Weighted clusters for the spin-1 Heisenberg model on the kagome lattice with fully connected hexagons, J = (0.5, 0.4, 1)

Spins 1 sit on the infinite kagome lattice with fully connected hexagons. Its 2D cell has three sites (A1 to A3), and A2(0,−1) is A2 shifted by (0,−1) cells. Each cell's 15 bonds form three symmetry classes:
class 1, J₁ = 0.5: A1–A2, A1–A2(0,−1), A1–A3, A1–A3(1,−1), A2–A3, A2–A3(1,0) (making a connected net)
class 2, J₂ = 0.4: A1–A2(−1,0), A1–A2(1,−1), A1–A3(1,0), A1–A3(0,−1), A2–A3(0,1), A2–A3(1,−1) (second neighbours, making separate nets)
class 3, J₃ = 1: A1–A1(1,0), A2–A2(1,−1), A3–A3(0,1) (diameters of the hexagons, making chains)
H = Σ J Sᵢ·Sⱼ counts each bond once, with ħ = 1. Bound the ground-state energy per site, e.

Bounds are rounded outwards (lower ones down, upper ones up). Unless stated otherwise, gaps and percentages come from the printed numbers.

Let c₁, c₂, c₃ be the means of ⟨S·S⟩ over each class. Then e = c₁ + 0.8 c₂ + c₃. Adding angular momenta shows 2c₃ ≥ −3 on a two-arm star (A1, A1(1,0), A1(−1,0)), 4c₁ + 2c₃ ≥ −7 on a six-arm star (A1, A2, A3, A1(1,0), A1(−1,0), A2(0,−1), A3(1,−1)) and 6c₁ + 6c₂ + 3c₃ ≥ −6 on a 6-site simplex (A1, A3, A1(−1,0), A2(−1,0), A2(0,−1), A3(0,−1)). Multiplying by 0.25, 0.05 and 2/15 and summing gives e ≥ −1.9000.

Any state bounds e from above. These repeat a unit along the given cell vectors, perhaps with commuting or disjoint gates on top, so that interval arithmetic can evaluate them on the infinite lattice.
optimized unit | repeated by | e ≤
twelve unentangled spins | (2,0) (0,2) | −1.1 + 10⁻⁶
twelve spins with 60 commuting gates exp(−iθSᶻSᶻ), one a bond, in local axes | (2,0) (0,2) | −1.3719
one 10-site, one 8-site and one 6-site cluster | (2,0) (2,−4) | −1.3105
one 10-site, one 8-site and one 6-site cluster joined by eight 3-site gates | (2,0) (2,−4) | −1.4255

For Anderson's cluster bound, spread one cell's total couplings, 3 for c₁, 2.4 for c₂ and 3 for c₃, over the matching terms in a cluster, to make an operator W. Averaged over its symmetry copies, ⟨W⟩ = 3e in the ground state, so e ≥ λ/3 for its lowest eigenvalue λ. The weights can be tuned, and other terms added with weights that cancel over equivalent places, since neither changes that average. These are six of 49 clusters tried with tuned weights, each the best trade-off of bound and simplicity in its size range, except III, picked as a weaker contrast:
I, a tetrahedron: A1, A3, A2(−1,0), A3(0,−1)
II, a tetrahedron with one of its 20 neighbours: A1, A3, A2(−1,0), A3(0,−1), A3(0,1)
III, a 6-site simplex: A1, A3, A1(−1,0), A2(−1,0), A2(0,−1), A3(0,−1)
IV, a 5-site simplex with two of its 22 neighbours: A1, A3, A1(−1,0), A2(−1,0), A3(0,−1), A2(0,−1), A2(−2,1)
V, a 5-site simplex with three of its 22 neighbours: A1, A3, A1(−1,0), A2(−1,0), A3(0,−1), A2(0,−1), A3(0,1), A1(−2,0)
VI, a 5-site simplex with five of its 22 neighbours: A1, A3, A1(−1,0), A2(−1,0), A3(0,−1), A2(0,−1), A3(−1,0), A1(−1,1), A3(0,1), A1(−2,0)

The table has certified lower bounds on e, with the number of free weights in brackets. The gap is from a row's best bound to the best trial state's energy, relative to that energy's magnitude, 1.4255.
cluster | sites | bonds by class | equal weights | tuned weights | added pair terms | added four-site terms | gap | seconds
I | 4 | 2+3+1 | −2.5334 | −2.1943 (1) | −2.1712 (2) | none free | 52% | <0.1
II | 5 | 2+3+2 | −2.0334 | −1.9753 (2) | −1.9614 (4) | none free | 38% | 0.1
III | 6 | 6+6+3 | −2.0555 | none free | none free | none free | 44% | <0.1
IV | 7 | 6+6+4 | −1.8432 | −1.7109 (7) | −1.7104 (14) | −1.7074 (31) | 20% | 1
V | 8 | 6+6+5 | −1.7553 | −1.6943 (7) | −1.6852 (18) | −1.6815 (63) | 18% | 3
VI | 10 | 10+9+5 | −1.8817 | −1.6135 (11) | −1.6056 (32) | not run | 13% | 25
On VI, tuned weights close 59% of the gap from −1.8817 and added pair terms 1.7%. The 5 sites of II beat the 6 of III by 0.0941.

Number the sites of VI from 1 to 10. Each row's terms share its weight evenly.
for | terms | equal weight | mean in a ground state of that W | tuned weight
c₁ | 1–2, 3–5 | 0.6 | −0.559 | 1.08
c₁ | 1–6, 5–6 | 0.6 | −0.795 | 0.43
c₁ | 2–4, 3–4 | 0.6 | −0.522 | 0.91
c₁ | 2–8, 3–7 | 0.6 | 0.288 | 0.48
c₁ | 4–7, 4–8 | 0.6 | −0.488 | 0.1
c₂ | 1–4, 4–5 | 8/15 | 0.602 | 0.61
c₂ | 1–5 | 4/15 | 0.669 | 0.49
c₂ | 2–3 | 4/15 | 0.390 | 0.52
c₂ | 2–6, 3–6 | 8/15 | 0.570 | 0.55
c₂ | 7–8 | 4/15 | −1.156 | 0.01
c₂ | 7–10, 8–9 | 8/15 | −1.023 | 0.22
c₃ | 1–3, 2–5 | 1.2 | −1.544 | 1.57
c₃ | 2–9, 3–10 | 1.2 | −1.314 | 1.29
c₃ | 4–6 | 0.6 | −1.705 | 0.14
Equal weights let c₂ be −1.156 on 7–8 but 0.669 on the equivalent 1–5. Tuning gives these two terms the weights 0.010 and 0.49, and both means become 0.394 in a mixture of the tuned W's lowest states. For total Sᶻ = 0, 1, 2, 3, 4, W's lowest levels are −4.8423, −4.8423, −4.8423, −4.8412, −4.8389, and no other sector goes below the least of them. With these rounded weights, interval Cholesky factorization proves W ≥ −4.8423, so e ≥ −1.6141. The table's −1.6135 comes from a separate certificate, with the weights tuned to seven decimals.

That optimum still tells apart operators that the lattice makes equivalent. Added terms equalize the sets (a), (b) and (c) in turn, each the best of up to four tried, using nine of the 21 further free weights.
set | added terms | mean just before its turn | weight
(a) | S·S on 1–7, 5–8 | 0.590 | 0.035
(a) | S·S on 1–9, 5–10 | 0.498 | 0.02
(a) | S·S on 4–9, 4–10 | 0.576 | 0.037
(a) | S·S on 6–7, 6–8 | 0.345 | −0.092
(b) | (S·S)² on 1–4, 4–5 | 1.107 | −0.037
(b) | (S·S)² on 1–5 | 1.135 | −0.007
(b) | (S·S)² on 2–3 | 1.157 | 0.04
(b) | (S·S)² on 2–6, 3–6 | 1.148 | 0.052
(b) | (S·S)² on 7–8 | 1.347 | 0
(b) | (S·S)² on 7–10, 8–9 | 1.090 | −0.048
(c) | S·S on 2–10, 3–9 | −0.372 | 0.089
(c) | S·S on 6–9, 6–10 | −0.471 | −0.089
The 14 earlier weights are now 1.153, 0.441, 0.842, 0.534, 0.03, 0.612, 0.51, 0.674, 0.364, 0.005, 0.235, 1.592, 1.29, 0.118. With this rounding, W ≥ −4.8204, so e ≥ −1.6068, a gain of 0.0073. With unrounded weights, the three steps bring 65%, 16% and 19% of the gain. The table's −1.6056 comes from a separate certificate, with all 32 free weights tuned to seven decimals.

The best lower bound is the table's entry for VI with added pair terms, whose certificate isn't printed. So −1.6056 ≤ e ≤ −1.4255, which is 0.3255 to 0.5056 below the unentangled state's −1.1.
uncertified mean | optimum of cluster VI | best trial state | difference × coefficient in e
c₁ | −0.4698 | −0.3432 | 0.1266
c₂ | 0.3458 | 0.3189 | −0.0215
c₃ | −1.4124 | −1.3375 | 0.0749
The last column adds up to 0.1800, which differs from cluster VI's gap of 0.1801 owing to rounding.

Retuning cluster V, without added terms, at other values of J₂ gives these bounds, beside its uncertified means:
J₂ | e ≥ | c₁ | c₂ | c₃
−0.2 | −2.8412 | −1.23 | 0.98 | −1.21
0 | −2.4491 | −1.23 | 0.98 | −1.22
0.2 | −2.0623 | −1.20 | 0.95 | −1.24
0.6 | −1.6684 | 0.38 | −0.59 | −1.34
0.8 | −1.9410 | 0.46 | −0.76 | −1.18
1.2 | −2.6065 | 0.35 | −0.89 | −0.82
Used as a trial state at another J₂, the original ground state has energy e + (2c₂)(J₂ − 0.4), which can't be below that row's bound. Since e ≤ −1.4255, J₂ = 0.6 gives c₂ ≥ (−1.6684 + 1.4255)/0.4 ≥ −0.608.